Slicing a valley into transverse oscillators

(a) A particle in two dimensions has H = −∇² + V with V = x⁴/2 + 4x² + (x²/2 + 3)²y² (ħ²/2m = 1). E₀ is its lowest energy. Bound E₀ from below by solving for y at fixed x, and from above by a trial state.
(b) As in (a), with V = x⁴/2 + 4x² + (x² + 3)²y².
(c) As in (a), with V = x⁴/2 + 4x² + (4x² + 3)²y².

Bounds are rounded outwards (lower ones down, upper ones up). Gaps and percentages come from the rounded numbers as printed.

(a) At fixed x the y oscillator has energy at least x²/2 + 3. So E₀ is at least the lowest level of a particle on the line, for which now V = x⁴/2 + 9x²/2 + 3. Its ground state is even, so work on x > 0. For real W(x), integrating ‖ψ′ + Wψ‖² by parts gives H = A†A + U, with A = d/dx + W and U = V + W′ − W² (W(0) = 0 leaves no boundary term). As A†A ≥ 0, E₀ ≥ inf U, and a number lies under U if the difference can be written with no negative term.

With W = ax, U = x⁴/2 + (9/2 − a²)x² + a + 3, and inf U is largest near a = 2.17. For W = 11x/5,
  W′ = 11/5 and W² = 121x²/25
  U = x⁴/2 − 17x²/50 + 26/5
  U − 257/50 = x⁴/2 − 17x²/50 + 3/50 = (1/2)(x² − 17/50)² + 11/5000 ≥ 0
so E₀ ≥ 257/50 = 5.14.

With W = bx² + ax, U = (1/2 − b²)x⁴ − 2abx³ + (9/2 − a²)x² + 2bx + a + 3, and inf U is largest near a = 2.17 and b = 0.0753. For W = 11x²/160 + 87x/40,
  W′ = 11x/80 + 87/40 and W² = 121x⁴/25600 + 957x³/3200 + 7569x²/1600
  U = 12679x⁴/25600 − 957x³/3200 − 369x²/1600 + 11x/80 + 207/40
  U − 517/100 = x(x − 2/3)²(12679x/25600 + 6937/19200) + (119/3840)(x − 2/5)² + 37x/21600 + 1/24000 ≥ 0
so E₀ ≥ 517/100 = 5.17.

Upper bound, in the plane. Under ψ², let x and y be independent Gaussians with variances α and β, and means 0. The Gaussian has ⟨H⟩ = 1/(4α) + 1/(4β) + 3α²/2 + 4α + β(3α²/4 + 3α + 9), and α = 11/50 and β = 4/25 give E₀ ≤ 25/22 + 25/16 + 4763/5000 + 96963/62500 < 5.203.

So 5.170 ≤ E₀ ≤ 5.203, a gap of 0.63% of the zero-point energy. Numerically (uncertified) E₀ ≈ 5.1998. On the same scale the lower bounds 5.140 and 5.170 miss it by 1.2% and 0.57%, and the upper by 0.062%. The problem on the line has its level near 5.1982, so slicing causes 5.4% of the best lower bound's miss.

(b) At fixed x the y oscillator has energy at least x² + 3. So E₀ is at least the lowest level of a particle on the line, for which now V = x⁴/2 + 5x² + 3.

With W = ax, U = x⁴/2 + (5 − a²)x² + a + 3, and inf U is largest near a = 2.28. For W = 23x/10,
  W′ = 23/10 and W² = 529x²/100
  U = x⁴/2 − 29x²/100 + 53/10
  U − 1051/200 = x⁴/2 − 29x²/100 + 9/200 = (1/2)(x² − 3/10)² + x²/100 ≥ 0
so E₀ ≥ 1051/200 = 5.255.

With W = bx² + ax, U = (1/2 − b²)x⁴ − 2abx³ + (5 − a²)x² + 2bx + a + 3, and inf U is largest near a = 2.28 and b = 0.0704. For W = 7x²/100 + 57x/25,
  W′ = 7x/50 + 57/25 and W² = 49x⁴/10000 + 399x³/1250 + 3249x²/625
  U = 4951x⁴/10000 − 399x³/1250 − 124x²/625 + 7x/50 + 132/25
  U − 132/25 = x(x − 2/3)²(4951x/10000 + 63/200) + 389x³/15000 + 7x²/4500 ≥ 0
so E₀ ≥ 132/25 = 5.28.

Upper bound, in the plane. The Gaussian has ⟨H⟩ = 1/(4α) + 1/(4β) + 3α²/2 + 4α + β(3α² + 6α + 9), and α = 17/80 and β = 3/20 give E₀ ≤ 20/17 + 5/3 + 11747/12800 + 199881/128000 < 5.323.

So 5.280 ≤ E₀ ≤ 5.323, a gap of 0.81% of the zero-point energy. Numerically (uncertified) E₀ ≈ 5.3112. On the same scale the lower bounds 5.255 and 5.280 miss it by 1.1% and 0.59%, and the upper by 0.22%. The problem on the line has its level near 5.3060, so slicing causes 17% of the best lower bound's miss.

(c) At fixed x the y oscillator has energy at least 4x² + 3. So E₀ is at least the lowest level of a particle on the line, for which now V = x⁴/2 + 8x² + 3.

With W = ax, U = x⁴/2 + (8 − a²)x² + a + 3, and inf U is largest near a = 2.86. For W = 23x/8,
  W′ = 23/8 and W² = 529x²/64
  U = x⁴/2 − 17x²/64 + 47/8
  U − 35/6 = x⁴/2 − 17x²/64 + 1/24 = (1/2)(x² − 17/64)² + 157/24576 ≥ 0
so E₀ ≥ 35/6 > 5.833.

With W = bx² + ax, U = (1/2 − b²)x⁴ − 2abx³ + (8 − a²)x² + 2bx + a + 3, and inf U is largest near a = 2.86 and b = 0.0510. For W = x²/20 + 143x/50,
  W′ = x/10 + 143/50 and W² = x⁴/400 + 143x³/500 + 20449x²/2500
  U = 199x⁴/400 − 143x³/500 − 449x²/2500 + x/10 + 293/50
  U − 117/20 = (x − 3/5)²(199x²/400 + 311x/1000 + 29/2000) + 17x/3125 + 239/50000 ≥ 0
so E₀ ≥ 117/20 = 5.85.

Upper bound, in the plane. The Gaussian has ⟨H⟩ = 1/(4α) + 1/(4β) + 3α²/2 + 4α + β(48α² + 24α + 9), and α = 1/6 and β = 1/8 give E₀ ≤ 3/2 + 2 + 17/24 + 43/24 = 6.

So 5.850 ≤ E₀ ≤ 6.000, a gap of 2.5% of the zero-point energy. Numerically (uncertified) E₀ ≈ 5.9151. On the same scale the lower bounds 5.833 and 5.850 miss it by 1.4% and 1.1%, and the upper by 1.4%. The problem on the line has its level near 5.8736, so slicing causes 64% of the best lower bound's miss.